Driven Jaynes–Cummings model with a Kerr term: lowest level of a sector

A doublet (σz = ±1, σ₊ = σ₋† = |↑⟩⟨↓|) couples to an untruncated oscillator a. In units of a's quantum,
H = a†a + 2.5σz + 0.05a†²a² + 0.4(aσ₊ + a†σ₋) + 0.25(σ₊ + σ₋).
Enclose the lowest energy E among the states that H connects to |0,↓⟩ (no quanta).

Bounds are rounded outwards (lower ones down, upper ones up). Gaps, misses and percentage errors come from the printed numbers.

aσ₊ annihilates |0,↓⟩, and σ₊ and a†σ₋ alternately generate |0,↓⟩, |0,↑⟩, |1,↓⟩, |1,↑⟩, |2,↓⟩, …. In this chain d(n) = ⟨n|H|n⟩ and β(n) = ⟨n−1|H|n⟩², counting sites from 0.
|j,↓⟩: d(2j) = 0.05j² + 0.95j − 2.5, β(2j) = 0.16j.
|j,↑⟩: d(2j+1) = 0.05j² + 0.95j + 2.5, β(2j+1) = 0.0625.
Thus d = −2.5, 2.5, −1.5, 3.5, −0.4, 4.6, 0.8, 5.8, … and β = 0, 0.0625, 0.16, 0.0625, 0.32, 0.0625, 0.48, 0.0625, ….

For any weight q > 0, a link can lower the energy by at most qψ(n)² + (β/q)ψ(n−1)², by a completed square. So H ≥ diag R, with R(n) = d(n) − q(n) − β(n+1)/q(n+1) and q(0) = 0. The weights q(2j) = j and q(2j+1) = 2.5 give
R(2j) = 0.05j² + 0.95j − 2.5 − j − 0.025 = 0.05j² − 0.05j − 2.525,
R(2j+1) = 0.05j² + 0.95j + 2.5 − 2.5 − 0.16 = 0.05j² + 0.95j − 0.16.
So R = −2.525, −0.16, −2.525, 0.84, −2.425, … and E ≥ R(0) = −2.525.

Now keep sites 0 to 3 exact. For the tail, q(2j) = 0.8j and q(2j+1) = 5 give
R(2j) = 0.05j² + 0.95j − 2.5 − 0.8j − 0.0125 = 0.05j² + 0.15j − 2.5125,
R(2j+1) = 0.05j² + 0.95j + 2.5 − 5 − 0.2 = 0.05j² + 0.95j − 2.7.
Beyond site 3, R(n) ≥ R(4) = −2.0125 ≥ x = −2.513, so there the pivots of H − x, eliminated inwards by p(n) = d(n) − x − β(n+1)/p(n+1), are at least q(n). From q(4) = 1.6, rounding down:
p(3): 6.013 − 0.32/1.6 → 5.813
p(2): 1.013 − 0.0625/5.813 → 1.0022
p(1): 5.013 − 0.16/1.0022 → 4.8533
p(0): 0.013 − 0.0625/4.8533 → 0.0001
All are positive, so E ≥ −2.513. The state ψ = (100, −5, 2) has Σψ² = 10029 and Σdψ² = −25000 + 62.5 − 6 = −24943.5, and the links subtract 2(500√0.0625 + 10√0.16) ≥ 258, so ⟨H⟩ ≤ (−24943.5 − 258)/10029 ≤ −2.5128.

The coupling lowers the level by S = d(0) − E ≈ 0.0129. Each row is a separate certificate, whose pivots keep more digits than the worked ones.
last site kept | lower (pivots) | upper (chain cut there) | gap/S | time
1 | −2.51299 | −2.51246 | 0.041 | 3 ms
2 | −2.5128788 | −2.5128735 | 4.1e-4 | 3 ms
3 | −2.51287806 | −2.51287790 | 1.2e-5 | 3 ms
4 | −2.5128780178 | −2.5128780170 | 6.2e-8 | 2 ms

The bound −2.525 misses by 94% of S, of which 52% is ⟨R⟩ − R(0) and 48% the dropped squares. Uncertified, ⟨a†a⟩ ≈ 4.22e-4 and ⟨σz⟩ ≈ −0.995.

Second-order perturbation theory about site 0 gives −2.5 − 0.0625/5 ≈ −2.51250000, which is too high by 2.9% of S. Fourth order adds (0.0625/5²)(0.0625/5 − 0.16/1) ≈ −0.00036875, and the sum, −2.51286875, is too high by 0.072% of S.

With the couplings scaled by λ, new round weights, and the miss and S taken from each row's upper bound:
λ | bound from the least R | E | its miss/S
0.25 | −2.503125 | [−2.500783, −2.500782] | 300%
0.5 | −2.50625 | [−2.50315, −2.50314] | 99%
1.5 | −2.5563 | [−2.5301, −2.5300] | 88%
2 | −2.56250 | [−2.55652, −2.55651] | 11%
3 | −2.6875 | [−2.6498, −2.6497] | 25%